Grand potential of free fermions on a two-dimensional net with coordination 5, 7 and 8 at T = 1

The infinite net has sites A, B and C in each cell (r₁,r₂). The bonds are A–B, A–B(0,−1), A–B(0,1), A–C(−1,−1), A–C(−1,1), B–B(0,1), B–C, B–C(0,−1), B–C(0,1), C–C(0,1) and their translates, where a bare letter means cell 0. Spinless fermions hop with the one-particle matrix h, whose elements are −1 on every bond, at zero chemical potential. With Boltzmann's constant 1, bound W = −T ln 2 − Ω, where Ω is the grand potential per site.

Bounds are rounded outwards (lower ones down, upper ones up), and the gaps between them come from the printed numbers.

Over h's eigenvalues ε, Ω = ⟨ε⟩/2 − T⟨ln 2cosh(ε/2T)⟩. So W is the mean of g(x) = ln cosh((1/2)√x) over the spectrum of x = h². As a sum of T ln(1 + x/ν²) over Matsubara frequencies ν, g has derivatives of alternating sign. The absolute entries of h map the site weights (2, 3, 3) to (15, 21, 19), at most 15/2 times as much, so x ≤ 225/4.

Summing the squares in a row of hᵏ gives the diagonal of h²ᵏ.
At A, h²: 5×1² = 5; h⁴: 5² + 3² + 9×2² + 12×1² = 82; h⁶: 3×18² + 2×14² + 6×8² + 2×7² + 2×6² + 16×4² + 14×2² + 4×1² = 2234.
At B, h²: 8×1² = 8; h⁴: 8² + 3×4² + 2×3² + 7×2² + 12×1² = 170; h⁶: 2×24² + 2×23² + 22² + 20² + 3×18² + 4×10² + 2×8² + 8×6² + 10×4² + 12×2² + 4×1² = 5094.
At C, h²: 7×1² = 7; h⁴: 7² + 4² + 3×3² + 10×2² + 8×1² = 140; h⁶: 2×24² + 22² + 2×21² + 2×14² + 12² + 2×10² + 4×8² + 8×6² + 13×4² + 10×2² + 4×1² = 4050.

For k = 0, 1, …, the moments mₖ = ⟨xᵏ⟩ begin 1, 20/3, 392/3, 11378/3, 389312/3, 4816240, 561798782/3, 22513189208/3. The means of (225/4 − x)xᵏ begin 595/12, 733/3, 10672/3, 501401/6, 2483360, 250941718/3.

A Gauss, Radau or Lobatto rule replaces the spectrum by a few weighted nodes with the same moments up to order K, fixing none, one or both ends of x's range as nodes. The others are the roots of a polynomial that is orthogonal under the weight which vanishes at those ends. The rule integrates a Hermite interpolant of g, whose remainder has one sign, so rules with a node at 0 give lower bounds and the others upper bounds.
K = 1: Lobatto gives (119/135) g(0) + (16/135) g(225/4), so W ≥ 0.362.
   Gauss gives g(20/3), so W ≤ 0.671.
K = 2: Radau gives (97/147) g(0) + (50/147) g(98/5), so W ≥ 0.521.
   Radau gives 0.9661 g(2932/595) + 0.03388 g(225/4) ≈ 0.502 + 0.104, so W ≤ 0.606.
K = 3: Lobatto gives 0.58314 g(0) + 0.40253 g(14.56) + 0.014330 g(225/4) ≈ 0 + 0.4977 + 0.0438, so W ≥ 0.541.
   Gauss, from the roots of 388x² − 13147x + 36948, gives 0.8710 g(3.093) + 0.1290 g(30.79) ≈ 0.301 + 0.269, so W ≤ 0.570.
K = 4: Radau, from the roots of 6158x² − 277172x + 1929285, gives 0.4593 g(0) + 0.46827 g(8.6061) + 0.072427 g(36.404) ≈ 0 + 0.38656 + 0.16847, so W ≥ 0.5550.
   Radau, from the roots of x² − 28.0613x + 66.5338, gives 0.83080 g(2.6146) + 0.16307 g(25.447) + 0.006129 g(225/4) ≈ 0.24626 + 0.29932 + 0.01874, so W ≤ 0.5644.
K = 5: Lobatto, from the roots of x² − 39.86486x + 238.3865, gives 0.4204 g(0) + 0.48611 g(7.3263) + 0.09085 g(32.54) + 0.002650 g(225/4) ≈ 0 + 0.35235 + 0.19645 + 0.00810, so W ≥ 0.5569.
   Gauss, from the roots of 7975053x³ − 454106420x² + 5722584752x − 9060710478, gives 0.73264 g(1.8446) + 0.2194 g(15.59) + 0.04795 g(39.51) ≈ 0.1573 + 0.2853 + 0.1176, so W ≤ 0.5602.

Gaps are relative to the last row's midpoint, W ≈ 0.559, and some odd K are skipped.
K | W ≥ | W ≤ | gap/W
6 | 0.5584 | 0.5596 | 0.21%
7 | 0.55869 | 0.55914 | 0.081%
8 | 0.55891 | 0.55907 | 0.029%
10 | 0.558962 | 0.558985 | 0.0041%
12 | 0.5589705 | 0.5589737 | 0.00057%
14 | 0.55897155 | 0.55897203 | 8.6×10⁻⁵%
These rules and 20 exact moments took 0.2 s. The high-temperature series begins 5/6 − 49/72 + 5689/4320 − 14773/4320 ≈ −1.950, with growing terms from the second on. At K = 8, knowing only x ≤ 225/2 gives W ≤ 0.55910, and having no ceiling W ≤ 0.55914, which multiply the gap by 1.2 and 1.4.

Now reverse the hopping's sign on the A–B(0,1) bonds.
At A, h²: 5×1² = 5; h⁴: 5² + 3×2² + 13×1² = 50; h⁶: 2×12² + 2×10² + 3×6² + 2×5² + 6×4² + 18×2² + 4×1² = 818.
At B, h²: 8×1² = 8; h⁴: 8² + 4² + 7×2² + 14×1² = 122; h⁶: 2×20² + 2×19² + 18² + 12² + 2×10² + 7×6² + 5×4² + 20×2² + 4×1² = 2606.
At C, h²: 7×1² = 7; h⁴: 7² + 4² + 2×3² + 8×2² + 9×1² = 124; h⁶: 2×21² + 2×20² + 18² + 3×12² + 6×6² + 7×4² + 18×2² + 4×1² = 2842.
The moments become 1, 20/3, 296/3, 6266/3, 156320/3, 4220440/3, …, first differing at m₂. With the same K for both models, it takes K = 3 to prove that this lowers Ω, by W ≥ 0.576 against the old bound, W ≤ 0.570.